Local energies for two electrons on a graph of five sites and six bonds

The bonds ⟨ij⟩ are 1–2, 1–3, 2–3, 2–4, 3–4, 3–5. An up and a down electron hop with amplitude −t, and have energy U on the same site and V on bonded sites. Enclose the lowest eigenvalue E₀ for
  (a) t = 1; U = 6; V = 3
  (b) t = 1; U = −2; V = 1

Bounds are rounded outwards (lower ones down, upper ones up). Percentages come from the rounded numbers as printed.

(a) Let ψ depend on the particles' sites, in the order named. No off-diagonal element is positive, so by Perron–Frobenius some ground state is nonnegative and has every symmetry. Up to the site permutation (1 4), and exchanging the electrons, the amplitudes (with their weights) are ψ₁ on [1,1] (2), ψ₂ on [1,2] (4), ψ₃ on [1,3] (4), ψ₄ on [1,4] (2), ψ₅ on [1,5] (4), ψ₆ on [2,2] (1), ψ₇ on [2,3] (2), ψ₈ on [2,5] (2), ψ₉ on [3,3] (1), ψ₁₀ on [3,5] (2), ψ₁₁ on [5,5] (1). The weight w counts the configurations that share an amplitude. H is symmetric for the squared norm Σ wψ², and ⟨H⟩ = Σ wψ(Hψ)/Σ wψ². On the amplitudes, H acts as
  (Hψ)₁ = 6ψ₁ − 2ψ₂ − 2ψ₃
  (Hψ)₂ = −ψ₁ + 3ψ₂ − ψ₃ − ψ₄ − ψ₆ − ψ₇
  (Hψ)₃ = −ψ₁ − ψ₂ + 3ψ₃ − ψ₄ − ψ₅ − ψ₇ − ψ₉
  (Hψ)₄ = −2ψ₂ − 2ψ₃
  (Hψ)₅ = −ψ₃ − ψ₈ − ψ₁₀
  (Hψ)₆ = −4ψ₂ + 6ψ₆ − 2ψ₇
  (Hψ)₇ = −2ψ₂ − 2ψ₃ − ψ₆ + 3ψ₇ − ψ₈ − ψ₉
  (Hψ)₈ = −2ψ₅ − ψ₇ − ψ₁₀
  (Hψ)₉ = −4ψ₃ − 2ψ₇ + 6ψ₉ − 2ψ₁₀
  (Hψ)₁₀ = −2ψ₅ − ψ₈ − ψ₉ + 3ψ₁₀ − ψ₁₁
  (Hψ)₁₁ = −2ψ₁₀ + 6ψ₁₁
The row sums are 2, −2, −3, −4, −3, 0, −4, −4, −2, −2, 4, so E₀ ≥ −4 (Gershgorin).

For any positive ψ, the lowest level is a weighted average of the entry-by-entry ratios Hψ/ψ, as the overlap of ψ with that nonnegative ground state shows. So the least ratio is a lower bound (Barta), while ⟨H⟩ is an upper bound. ψ = (2, 4, 4, 5, 4, 3, 5, 5, 4, 3, 1) gives Hψ = (−4, −7, −12, −16, −12, −8, −13, −16, −8, −9, 0), with ratios of about −2, −1.75, −3, −3.2, −3, −2.67, −2.6, −3.2, −2, −3, 0. The least gives E₀ ≥ −16/5 = −3.2, and ⟨H⟩ = (−16 − 112 − 192 − 160 − 192 − 24 − 130 − 160 − 32 − 54)/(8 + 64 + 64 + 50 + 64 + 9 + 50 + 50 + 16 + 18 + 1) = −536/197 ≤ −2.7208.

ψ = (5, 10, 12, 16, 15, 8, 14, 19, 11, 11, 3) gives Hψ = (−14, −25, −35, −44, −42, −20, −40, −55, −32, −30, −4), with ratios of about −2.8, −2.5, −2.92, −2.75, −2.8, −2.5, −2.86, −2.89, −2.91, −2.73, −1.33. The least gives E₀ ≥ −35/12 ≥ −2.9167, and ⟨H⟩ = (−140 − 1000 − 1680 − 1408 − 2520 − 160 − 1120 − 2090 − 352 − 660 − 12)/(50 + 400 + 576 + 512 + 900 + 64 + 392 + 722 + 121 + 242 + 9) = −5571/1994 ≤ −2.7938.

Hence −2.9167 ≤ E₀ ≤ −2.7938, a gap of 4.4% of the trial energy's depth below the best unsymmetrized configuration (at 0). Numerically (uncertified) E₀ ≈ −2.7984, so the lower bound has 96% of the slack.

(b) Now
  (Hψ)₁ = −2ψ₁ − 2ψ₂ − 2ψ₃
  (Hψ)₂ = −ψ₁ + ψ₂ − ψ₃ − ψ₄ − ψ₆ − ψ₇
  (Hψ)₃ = −ψ₁ − ψ₂ + ψ₃ − ψ₄ − ψ₅ − ψ₇ − ψ₉
  (Hψ)₄ = −2ψ₂ − 2ψ₃
  (Hψ)₅ = −ψ₃ − ψ₈ − ψ₁₀
  (Hψ)₆ = −4ψ₂ − 2ψ₆ − 2ψ₇
  (Hψ)₇ = −2ψ₂ − 2ψ₃ − ψ₆ + ψ₇ − ψ₈ − ψ₉
  (Hψ)₈ = −2ψ₅ − ψ₇ − ψ₁₀
  (Hψ)₉ = −4ψ₃ − 2ψ₇ − 2ψ₉ − 2ψ₁₀
  (Hψ)₁₀ = −2ψ₅ − ψ₈ − ψ₉ + ψ₁₀ − ψ₁₁
  (Hψ)₁₁ = −2ψ₁₀ − 2ψ₁₁
The row sums are −6, −4, −5, −4, −3, −8, −6, −4, −10, −4, −4, so E₀ ≥ −10.

ψ = (3, 3, 3, 2, 2, 5, 4, 2, 6, 2, 1) gives Hψ = (−18, −14, −17, −12, −7, −30, −21, −10, −36, −11, −6), with ratios of about −6, −4.67, −5.67, −6, −3.5, −6, −5.25, −5, −6, −5.5, −6. The least gives E₀ ≥ −6, and ⟨H⟩ = (−108 − 168 − 204 − 48 − 56 − 150 − 168 − 40 − 216 − 44 − 6)/(18 + 36 + 36 + 8 + 16 + 25 + 32 + 8 + 36 + 8 + 1) = −151/28 ≤ −5.3928.

ψ = (10, 8, 9, 6, 4, 16, 12, 5, 20, 6, 4) gives Hψ = (−54, −45, −51, −34, −20, −88, −63, −26, −112, −31, −20), with ratios of about −5.4, −5.625, −5.67, −5.67, −5, −5.5, −5.25, −5.2, −5.6, −5.17, −5. The least gives E₀ ≥ −17/3 ≥ −5.6667, and ⟨H⟩ = (−1080 − 1440 − 1836 − 408 − 320 − 1408 − 1512 − 260 − 2240 − 372 − 80)/(200 + 256 + 324 + 72 + 64 + 256 + 288 + 50 + 400 + 72 + 16) = −1826/333 ≤ −5.4834.

Hence −5.6667 ≤ E₀ ≤ −5.4834, a gap of 5.3% of the trial energy's depth below the best unsymmetrized configuration (at −2). Numerically E₀ ≈ −5.4918, so the lower bound has 95% of the slack.